Choosing moments to bound the energy of a six-site cluster with eight bonds in the extended Hubbard model

The six sites have one orbital each, and the eight bonds are 1–2–3–4–5–6, 1–6, 3–5 and 3–6. The Hamiltonian is H = −t Σ hᵢⱼ + U Σ nᵢ↑nᵢ↓ + V Σ (nᵢ − 1)(nⱼ − 1), where hᵢⱼ = Σσ (c†ᵢσ cⱼσ + h.c.) hops along a bond. Here t = 1, U = 2 and V = 0.5 on the bonds, so energies are in units of t.

E₀ is the lowest energy of this finite lattice model with five electrons. Which of 10 families of constraints raise a lower bound on it most?

Bounds are rounded outwards (lower ones down, upper ones up). Unless stated otherwise, gaps and percentages come from the printed numbers.

The one-electron levels are −2.853, −1.055, −0.183, 0.661, 1.272 and 2.158, so five free electrons leave an open shell, with one in the orbital at −0.183, at a total of −8.00. With the interaction, the best determinant found gives E₀ ≤ −6.4888, and a Lanczos vector of spin 1/2 over 300 determinants gives E₀ ≤ −6.6803. Their difference, 0.1915, serves as the correlation energy.

A ground state chosen with total Sᶻ = ½ makes the matrix ⟨A†B⟩ positive semidefinite for A, B in any list of operators, and has ⟨A†(Σnᵢ − 5)⟩ = ⟨A†(Sᶻ − ½)⟩ = 0, so the least ⟨H⟩ under these conditions is a lower bound. The first list has 1, cᵢσ, nᵢ, nᵢ↑nᵢ↓, cᵢ↑cᵢ↓, the spins Sᵢ and their adjoints. There are 213 unknown moments, and the bound is −8.2304. No state has the optimal moments found. They make site 1 empty, single and double with probabilities p₀ = 0.096, p₁ = 0.904 and p₂ = 0.000, for which Cauchy–Schwarz limits √(⟨h₁₂⟩² + ⟨h₁₆⟩²) to √(8p₁)(√p₀ + √p₂) = 0.83, yet they have √(1.302² + 1.125²) = 1.72.

At site 5 the equations of motion are
  [c₅↑, H] = −c₃↑ − c₄↑ − c₆↑ + 2n₅↓c₅↑ + φc₅↑,
  [n₅↓c₅↑, H] = 2n₅↓c₅↑ + φn₅↓c₅↑ − (n₅↓c₃↑ − S⁻₅c₃↓ + c†₃↓c₅↑c₅↓) − (n₅↓c₄↑ − S⁻₅c₄↓ + c†₄↓c₅↑c₅↓) − (n₅↓c₆↑ − S⁻₅c₆↓ + c†₆↓c₅↑c₅↓),
where φ = 0.5(n₃ − 1) + 0.5(n₄ − 1) + 0.5(n₆ − 1) is the potential of the other sites.
They suggest some of these 10 candidates, each taken together with adjoints, spin-rotated images and i ↔ j:
- Hubbard operators: nᵢ↓cᵢ↑ on the 6 sites
- bond hops: c†ᵢσ cⱼσ′ on the 8 bonds
- bond pairs: cᵢσ cⱼσ′ on the 8 bonds
- spin-dressed electrons: Sᶻᵢcⱼ↑ + S⁻ᵢcⱼ↓ on the 8 bonds
- pair-dressed holes: c†ⱼ↓cᵢ↑cᵢ↓ on the 8 bonds
- exchange operators: Sᵢ·Sⱼ on the 8 bonds
- assisted hops: Σσ (nᵢ,−σ − ½)c†ᵢσ cⱼσ on the 8 bonds
- distant charge dressings: nᵢcₖ↑ on the 6 pairs i, k two bonds apart
- distant hops: c†ᵢσ cₖσ′ on the 6 pairs i, k two bonds apart
- two-site density matrices: ρ ⪰ 0 on the 8 bonds

Each round tries every candidate left. The table gives the share of the remaining gap that it closes, and the best is kept. A row ends when its family is kept. Nothing tried in round 6 reaches 2%, so we stop there. Figures for sets whose bounds aren't printed use unrounded values.

candidate | round 1 | round 2 | round 3 | round 4 | round 5 | round 6
Hubbard operators | 52% | 28% | 5% | 1% | 0.4% | 0.4%
bond hops | 82%
bond pairs | 42% | 23% | 13% | 3% | 2%
spin-dressed electrons | 0.3% | 34% | 4% | 0.4% | 0.2% | 0.3%
pair-dressed holes | 28% | 17% | 5% | 0% | 0% | 0%
exchange operators | 0% | 2% | 0.2% | 17%
assisted hops | 32% | 33% | 37%
distant charge dressings | 15% | 2% | 0.1% | 0% | 0% | 0%
distant hops | 17% | 75%
two-site density matrices | 36% | 4% | 6% | 5% | 1% | 1%

round | added | moments | largest block | seconds for the kept set | E₀ ≥ | gap/correlation energy
1 | bond hops | 729 | 49 | 0.5 | −6.9633 | 148%
2 | distant hops | 1115 | 73 | 1.4 | −6.7515 | 37%
3 | assisted hops | 2103 | 105 | 5.9 | −6.7249 | 23%
4 | exchange operators | 2475 | 113 | 9.0 | −6.7174 | 19%
5 | bond pairs | 2483 | 113 | 9.0 | −6.7165 | 19%

The spin-dressed electrons work together with the bond hops: they raise the bound by 0.005 in round 1, but by 0.096 in round 2. Once the bond hops are in, the gain from Hubbard operators falls from 0.807 to 0.081. Leaving one family out of the final set multiplies its gap by 15 (bond hops), 4.0 (distant hops), 1.73 (assisted hops), 1.20 (exchange operators) and 1.02 (bond pairs).

Here are some uncertified moments of the optima found, beside the trial state's.

moment | round 1 | round 2 | round 5 | trial state
⟨n₁⟩ | 0.899 | 0.889 | 0.895 | 0.898
⟨n₂⟩ | 0.921 | 0.936 | 0.940 | 0.945
⟨n₃⟩ | 0.765 | 0.732 | 0.727 | 0.721
⟨n₄⟩ | 0.794 | 0.784 | 0.783 | 0.781
⟨n₅⟩ | 0.736 | 0.751 | 0.746 | 0.741
⟨n₁↑n₁↓⟩ | 0.085 | 0.132 | 0.141 | 0.145
⟨n₂↑n₂↓⟩ | 0.089 | 0.125 | 0.130 | 0.136
⟨n₃↑n₃↓⟩ | 0.087 | 0.091 | 0.101 | 0.107
⟨n₄↑n₄↓⟩ | 0.076 | 0.093 | 0.098 | 0.101
⟨n₅↑n₅↓⟩ | 0.075 | 0.093 | 0.101 | 0.107
⟨h₁₂⟩ | 1.168 | 1.244 | 1.245 | 1.261
⟨h₁₆⟩ | 1.046 | 1.079 | 1.089 | 1.091
⟨h₂₃⟩ | 0.872 | 0.753 | 0.751 | 0.738
⟨h₃₄⟩ | 1.031 | 1.108 | 1.116 | 1.127
⟨h₃₅⟩ | 1.014 | 1.044 | 1.053 | 1.066

The mean occupations per one-electron orbital, each rounded on its own, are:

level | round 1 | round 2 | round 5 | trial state
−2.853 | 1.993 | 1.971 | 1.978 | 1.981
−1.055 | 1.837 | 1.921 | 1.922 | 1.930
−0.183 | 1.014 | 1.000 | 1.000 | 0.998
0.661 | 0.127 | 0.055 | 0.055 | 0.052
1.272 | 0.025 | 0.026 | 0.021 | 0.016
2.158 | 0.004 | 0.027 | 0.024 | 0.022

With the multipliers checked in interval arithmetic, the families kept give −6.7165 ≤ E₀ ≤ −6.6803. For other values of V, here is the bracket with the first list and Hubbard operators, and the share of it that one more family closes.

V | 0 | 0.25 | 1 | 2
E₀ ≤ | −6.360 | −6.510 | −7.102 | −9.089
E₀ ≥ | −6.606 | −6.988 | −8.543 | −11.863
bond hops | 16% | 59% | 82% | 75%
bond pairs | 0% | 12% | 18% | 31%
spin-dressed electrons | 61% | 22% | 2% | 5%
pair-dressed holes | 19% | 13% | 7% | 13%
exchange operators | 0% | 0% | 0% | 0%
assisted hops | 0.5% | 13% | 6% | 11%
distant charge dressings | 16% | 56% | 74% | 68%
distant hops | 0% | 17% | 30% | 23%
two-site density matrices | 4% | 27% | 27% | 36%